Inner projections for two electrons on a sphere, with truncated Coulomb repulsion

Two electrons on the surface of a sphere in ℝ³ have H = −½(∇₁² + ∇₂²) + V, with V = 1/(1 + r) along the chord r, for unit radius. E is the lowest level of symmetry ¹S, whose states are functions of r alone.

Bounds are rounded outwards (lower ones down, upper ones up). Gaps come from the printed numbers.

Write the state as f(r) times the free state with orbital momenta 0 and 0. On f, H = K + V, and means ⟨…⟩ have the weight r on [0, 2]. Here Krᵏ = ¼k(k + 2) rᵏ − k² rᵏ⁻², so Kr² = −4 + 2r² and Kr³ = −9r + (15/4)r³. Its levels are 0, 2, 6, … ⟨Krᵏ⟩ = 0 and ⟨r⟩ = 4/3 give ⟨r²⟩ = 2, ⟨r³⟩ = 16/5, ⟨r⁴⟩ = 16/3, ⟨r⁵⟩ = 64/7, ⟨r⁶⟩ = 16 and ⟨r⁷⟩ = 256/9.

Schwarz's inequality gives V ≥ |g⟩⟨g|/⟨g²/V⟩ for any g. Choosing g = (K − ε)f makes this weaker repulsion solvable: it lifts as many of K's levels above ε as the quadratic form G = ⟨fg⟩ + ⟨g²/V⟩ has negative directions. Try f = 1, with Kf = 0 and 1/V = 1 + r:
⟨(1 + r)f²⟩ = ⟨1 + r⟩ = 1 + 4/3 = 7/3.
So G = (7/3)ε² − ε, negative from 0 to 0.429. Hence E ≥ 0.428.

At ε = 0.445, one level must be lifted:
f = 1 + 0.088r² − 0.02r³
g = −0.797 + 0.18r + 0.13684r² − 0.0661r³
⟨fg⟩ ≈ ⟨−0.797 + 0.18r + 0.066704r² − 0.03432r³ + 0.00844192r⁴ − 0.0085536r⁵ + 0.001322r⁶⟩ ≈ −0.5454448
⟨g²/V⟩ ≈ ⟨0.635209 + 0.348289r − 0.472643r² − 0.03109716r³ + 0.149555r⁴ − 0.02316106r⁵ − 0.01372104r⁶ + 0.00436921r⁷⟩ ≈ 0.5454089.
G ≈ −0.0000359 < 0, so E ≥ 0.445. Bazley's projection on 1, 2, 4, 8 and 16 of K's eigenfunctions gives 0.428, 0.4425, 0.44504, 0.445354 and 0.4453793.

Building f from the first n of 1, r², r³, …, with Rayleigh–Ritz in the same, encloses E. Gaps are relative to V's shift of this level, about 0.445.
n | lower | upper | gap | time
2 | 0.4425 | 0.4457 | 0.72% | 9 ms
3 | 0.44503 | 0.44540 | 0.083% | 10 ms
4 | 0.445344 | 0.445382 | 0.0085% | 20 ms
6 | 0.44538084 | 0.44538115 | 7.0×10⁻⁵% | 20 ms
8 | 0.4453811398 | 0.4453811419 | 4.7×10⁻⁷% | 40 ms
So 0.4453811398 ≤ E ≤ 0.4453811419.